The one-dimensional soft-Coulomb model of [Be–He]³⁺

Three electrons on a continuous line repel by w(r) = 1/√(r² + 0.25), in atomic units. Fixed nuclei of charges 4 and 2 at x = −1 and 1 attract each with v(x) = −4/√((x + 1)² + 0.25) − 2/√((x − 1)² + 0.25). E is the lowest doublet, and E′ the lowest quartet. Nuclear repulsion is not included.

Bounds, including those on v and orbital energies, are rounded outwards (lower ones down, upper ones up). Gaps come from the printed numbers.

Cutting the line at ±7 with Neumann conditions can only lower E, and v ≥ −0.914 outside. With one, two or three electrons out there, their repulsion dropped and the rest bounded as below, the energy is at least −12.480 − 0.914 = −13.394, −6.967 − 2 × 0.914 = −8.795 or −3 × 0.914 = −2.742. So a lower bound for |x| < 7 holds on the whole line, up to −13.394.

At the nuclei, v(−1) = −8 − 2/√4.25 = −8.970 and v(1) = −4/√4.25 − 4 = −5.940. Inside the cuts, orbitals 1 to 4 have energies of at least −6.967, −4.909, −3.819, −2.628. Dropping w gives E ≥ −2 × 6.967 − 4.909 = −18.843.

A preliminary trial state gives E ≤ −16.05. Bazley's inequality w ≥ P[P(w + c)⁻¹P]⁻¹P − c holds for any projection P and shift c > 0. If P keeps the orbital products with energy under the cutoff −16.05 + 3c, all others stay at or above −16.05, and a finite matrix gives the bound. Projected singly, the pairs in the orbitals (1,1,2), even or odd under exchange, would trade means for harmonic means:
pair | number | ⟨w⟩ | 1/⟨1/(w + 0.3)⟩ − 0.3
(1,1) even | 1 | 1.493 | 1.378
(1,2) odd | 1.5 | 0.784 − 0.089 ≈ 0.695 | 0.625
(1,2) even | 0.5 | 0.784 + 0.089 ≈ 0.873 | 0.718
First order is about −18.843 + 1.493 + 1.5 × 0.695 + 0.5 × 0.873 ≈ −15.871. The cutoff −15.15 keeps eight doublets and gives −16.150. The best trial state's main configurations in the first eight orbitals have these uncertified weights.
orbitals | energy | in that matrix's lowest state | in the best trial state
(1,1,2) | −2 × 6.967 − 4.909 = −18.843 | 0.9136 | 0.9019
(1,1,3) | −2 × 6.967 − 3.819 = −17.753 | 0.0728 | 0.0777
(1,1,4) | −2 × 6.967 − 2.628 = −16.562 | 0.0091 | 0.0107
(1,2,3) | −6.967 − 4.909 − 3.819 = −15.695 | 0.0040 | 0.0049
(1,2,4) | −6.967 − 4.909 − 2.628 = −14.504 | left out | 0.0020
(2,3,3) | −4.909 − 2 × 3.819 = −12.547 | left out | 0.0007
(2,2,3) | −2 × 4.909 − 3.819 = −13.637 | left out | 0.0004
all others | – | 0.0005 | 0.0017

Rayleigh–Ritz with walls at ±7 gives upper bounds, and gaps are relative to w's effect, 2.78.
c | cutoff | Neumann states | lower | upper | gap | time
0.3 | −15.15 | 8 | −16.15 | −16.03 | 4.3% | 60 ms
1 | −13.05 | 24 | −16.093 | −16.050 | 1.5% | 70 ms
2 | −10.05 | 91 | −16.071 | −16.057 | 0.50% | 90 ms
3 | −7.05 | 258 | −16.0649 | −16.0594 | 0.20% | 0.19 s
5 | −1.05 | 1064 | −16.0620 | −16.0605 | 0.054% | 1.6 s
So −16.0620 ≤ E ≤ −16.0605. Removing electrons in turn (the least spin is lowest, by Lieb–Mattis) leaves [Be–He]⁴⁺ in [−12.47949, −12.47943], costing 3.58101 to 3.58257, then [Be–He]⁵⁺ in [−6.96626, −6.96625], costing 5.51317 to 5.51324.

The same method encloses the other state.
state | bound without w (inside the cuts) | main orbitals and weight | lower | upper | minus E
lowest quartet | −15.695 | (1,2,3), 97% | −13.63389 | −13.63357 | [2.42661, 2.42843]

Moving the two nuclei gives:
distance | nuclear repulsion | that plus E | E′ − E
1 | 8w(1) = 7.1554 | [−11.0193, −11.0117] | [3.3433, 3.3526]
1.5 | 8w(1.5) = 5.0596 | [−11.8639, −11.8578] | [2.7306, 2.7380]
2 | 8w(2) = 3.88057 | [−12.1815, −12.1799] | [2.42661, 2.42843]
2.5 | 8w(2.5) = 3.1379 | [−12.3450, −12.3396] | [2.2959, 2.3047]
3.5 | 8w(3.5) = 2.2627 | [−12.5225, −12.5169] | [2.2451, 2.2536]
The total falls at each step outwards.